Deep tunnelling of CD₃ in cyclopropyl methyl ketone

The CD₃ group of cyclopropyl methyl ketone (SMILES CC(=O)C1CC1), with the dihedral O–C–C–H near 180°, turns about its C–C bond. In cm⁻¹, on 2π-periodic functions,

H = −2.81 d²/dφ² + V, V = 410(1 − cos 3φ)/2 + (1 − cos 6φ)/2.

V was fitted to MP2/def2-TZVP energies along a relaxed scan, and F = 2.81 comes from the reduced moment of inertia; the rounded numbers define H.

The ground state, of energy E₀, has period 2π/3. The lowest level whose state gains a phase exp(2πi/3) over that angle lies higher by δ. Bound δ without subtracting two energies. All claims are about this model, not about experiment.

Bounds on E₀, δ and the integrals M and R are rounded outwards (lower ones down, upper ones up), but the tabulated q± and ψ± to the nearest. Ratios, percentages and bounds on δ come from the printed numbers.

Put θ = 3φ, let ψ be the ground state, and write M = ∫ψ² dθ and R = ∫ψ⁻² dθ over one period. Write the other state as fψ, with f(θ + 2π) = exp(2πi/3)f(θ). Then δ = min 25.29∫ψ²|f′|²/∫ψ²|f|². Over any period f changes by √3|f|, so by Cauchy–Schwarz 3|f|² ≤ R∫ψ²|f′|², and δ ≥ 75.87/(MR). Since 4·1 < 410, V rises all the way from θ = 0 to π, and ψ falls. Now try f = 1 + (exp(2πi/3) − 1)t, with t(θ) = R⁻¹∫₀^θ ψ⁻². It has |f|² = 1 − 3t(1 − t), and ψ²t ≤ θ/R up to π, so ∫ψ²|f|² ≥ M − 3π²/R and δ ≤ 75.87/(MR − 3π²).

A rough E₀ is enough. With c = cos θ, exp(1.9c) has local energy 114.7031 − 156.949c + 90.2969c² ≥ 46.5, which is Barta's lower bound. The state cos^8(θ/2) has ⟨c⟩ = 8/9 and energy 25.29·8²/60 + 410/18 + 17/(9·10) ≈ 26.98 + 22.78 + 0.19. So 46.5 ≤ E₀ ≤ 50.

Start at the barrier top with ψ = 1, ψ′ = 0, and follow ψ″ = qψ, q = (V − E₀)/25.29, into the well. By Sturm's comparison a larger q makes ψ larger. On 4 steps of 45°, use q₊ = (max V − 46.5)/25.29 or q₋ = (min V − 50)/25.29, with values of ψ± at each step's end:

θ | V | q₋ | q₊ | ψ₋ | ψ₊
180° to 135° | 410.0 to 350.5 | 11.88 | 14.37 | 7.53 | 9.85
135° to 90° | 350.5 to 206.0 | 6.168 | 12.02 | 62.7 | 156
90° to 45° | 206.0 to 60.5 | 0.4169 | 6.307 | 199 | 1330
45° to 0° | 60.5 to 0.0 | −1.977 | 0.5553 | held | 4370

The first entries are cosh(3.447π/4) and cosh(3.791π/4). ψ₋ is held constant from the step on which it would turn down, since the true ψ keeps rising. Integrating exactly, M ≤ 2∫ψ₊² ≤ 1.40×10⁷ and R ≤ 2∫ψ₋⁻² ≤ 0.582, which already proves δ ≥ 9.31×10⁻⁶ cm⁻¹. The table refines the steps, and its starred rows use 49.483 ≤ E₀ ≤ 49.484, from 11 plane waves and a Schur complement.

steps | M | R | δ | upper/lower | time
4 | [92100, 1.40×10⁷] | [0.527, 0.582] | [9.31×10⁻⁶, 0.00157] | 170 | 1 ms
20 | [934000, 2790000] | [0.5290, 0.5353] | [5.08×10⁻⁵, 0.000154] | 3.0 | 3 ms
100 | [1370000, 1930000] | [0.5299, 0.5332] | [7.37×10⁻⁵, 0.000105] | 1.42 | 8 ms
500 | [1480000, 1790000] | [0.5301, 0.5329] | [7.95×10⁻⁵, 9.68×10⁻⁵] | 1.22 | 40 ms
2500 | [1510000, 1760000] | [0.5301, 0.5329] | [8.08×10⁻⁵, 9.48×10⁻⁵] | 1.17 | 200 ms
2500* | [1543000, 1555000] | [0.532420, 0.532448] | [9.163×10⁻⁵, 9.236×10⁻⁵] | 1.0080 | 200 ms
20000* | [1548200, 1549800] | [0.5324322, 0.5324362] | [9.1944×10⁻⁵, 9.2044×10⁻⁵] | 1.0011 | 1.5 s

At 2500 steps the rough E₀ accounts for 95% of ln(upper/lower). In the end E₀ is known to 0.001 cm⁻¹ and δ to 1.0×10⁻⁷, or 0.11% of itself; subtraction would need both levels to 9 digits (uncertified, it gives 9.1994×10⁻⁵). Half a tunnelling period of the CD₃ group in cyclopropyl methyl ketone is about 1.8×10⁻⁷ s. Mathieu's deep-well formula 151.74·√(2/π)·s^(3/4)·exp(−4√s), with s = 410/25.29 ≈ 16.2119 and the term 1(1 − cos 6φ)/2 ignored, gives 9.90×10⁻⁵, or 1.08 times the lower bound.

Gaps and ratios use the printed bounds unless stated. Intermediate decimals and uncertified values are each rounded from full precision. The final bounds are the row with 20000 steps, and the worked staircase is the first row.